Intensity-dependent Rabi model: lowest level of a sector

A doublet (σz = ±1, σ₊ = σ₋† = |↑⟩⟨↓|) couples to an untruncated oscillator a. In units of a's quantum,
H = a†a + 0.5σz + 0.25(a√(a†a) + √(a†a)a†)(σ₊ + σ₋).
Enclose the lowest energy E among the states that H connects to |0,↓⟩ (no quanta).

Bounds are rounded outwards (lower ones down, upper ones up). Gaps, misses and percentage errors come from the printed numbers.

a√(a†a)σ₊ annihilates |0,↓⟩, and √(a†a)a†σ₊ and √(a†a)a†σ₋ alternately generate |0,↓⟩, |1,↑⟩, |2,↓⟩, |3,↑⟩, |4,↓⟩, …. In this chain d(n) = ⟨n|H|n⟩ and β(n) = ⟨n−1|H|n⟩², counting sites from 0.
|2j,↓⟩: d(2j) = 2j − 0.5, β(2j) = 0.0625(2j)².
|2j+1,↑⟩: d(2j+1) = (2j+1) + 0.5 = 2j + 1.5, β(2j+1) = 0.0625(2j+1)².
Thus d = −0.5, 1.5, 1.5, 3.5, 3.5, 5.5, 5.5, 7.5, … and β = 0, 0.0625, 0.25, 0.5625, 1, 1.5625, 2.25, 3.0625, ….

For any weight q > 0, a link can lower the energy by at most qψ(n)² + (β/q)ψ(n−1)², by a completed square. So H ≥ diag R, with R(n) = d(n) − q(n) − β(n+1)/q(n+1) and q(0) = 0. The weights q(2j) = 0.625(2j) and q(2j+1) = 0.625(2j+1) give
R(2j) = 2j − 0.5 − 0.625(2j) − 0.1(2j+1) = 0.55j − 0.6,
R(2j+1) = 2j + 1.5 − 0.625(2j+1) − 0.1(2j+2) = 0.55j + 0.675.
So R = −0.6, 0.675, −0.05, 1.225, 0.5, … and E ≥ R(0) = −0.6.

Now keep sites 0 to 3 exact. Beyond site 3, R(n) ≥ R(4) = 0.5 ≥ x = −0.533, so there the pivots of H − x, eliminated inwards by p(n) = d(n) − x − β(n+1)/p(n+1), are at least q(n). From q(4) = 2.5, rounding down:
p(3): 4.033 − 1/2.5 → 3.633
p(2): 2.033 − 0.5625/3.633 → 1.8781
p(1): 2.033 − 0.25/1.8781 → 1.8998
p(0): 0.033 − 0.0625/1.8998 → 0.0001
All are positive, so E ≥ −0.533. The state ψ = (100, −13, 3, −1) has Σψ² = 10179 and Σdψ² = −5000 + 253.5 + 13.5 + 3.5 = −4729.5, and the links subtract 2(1300√0.0625 + 39√0.25 + 3√0.5625) ≥ 693.5, so ⟨H⟩ ≤ (−4729.5 − 693.5)/10179 ≤ −0.5327.

The coupling lowers the level by S = d(0) − E ≈ 0.0329. Each row is a separate certificate, whose pivots keep more digits than the worked ones.
last site kept | lower (pivots) | upper (chain cut there) | gap/S | time
1 | −0.5341 | −0.5307 | 0.10 | 4 ms
2 | −0.53309 | −0.53272 | 0.011 | 4 ms
3 | −0.532899 | −0.532880 | 5.8e-4 | 3 ms
4 | −0.5328927 | −0.5328910 | 5.2e-5 | 4 ms
5 | −0.532891932 | −0.532891835 | 2.9e-6 | 4 ms

The bound −0.6 misses by 204% of S, of which 33% is ⟨R⟩ − R(0) and 67% the dropped squares. Uncertified, ⟨a†a⟩ ≈ 0.0195 and ⟨σz⟩ ≈ −0.966.

Second-order perturbation theory about site 0 gives −0.5 − 0.0625/2 ≈ −0.531250, which is too high by 5.0% of S. Fourth order adds (0.0625/2²)(0.0625/2 − 0.25/2) ≈ −0.001465, and the sum, −0.532715, is too high by 0.54% of S. Without the odd links (rotating-wave approximation) the lowest level is the unpaired |0,↓⟩, at −0.5, which is too high by 100% of S.

With the couplings scaled by λ, new round weights, and the miss and S taken from each row's upper bound:
λ | bound from the least R | E | its miss/S
0.25 | −0.50625 | [−0.50196, −0.50195] | 221%
0.5 | −0.52500 | [−0.50791, −0.50790] | 216%
1.5 | −0.6875 | [−0.5803, −0.5802] | 134%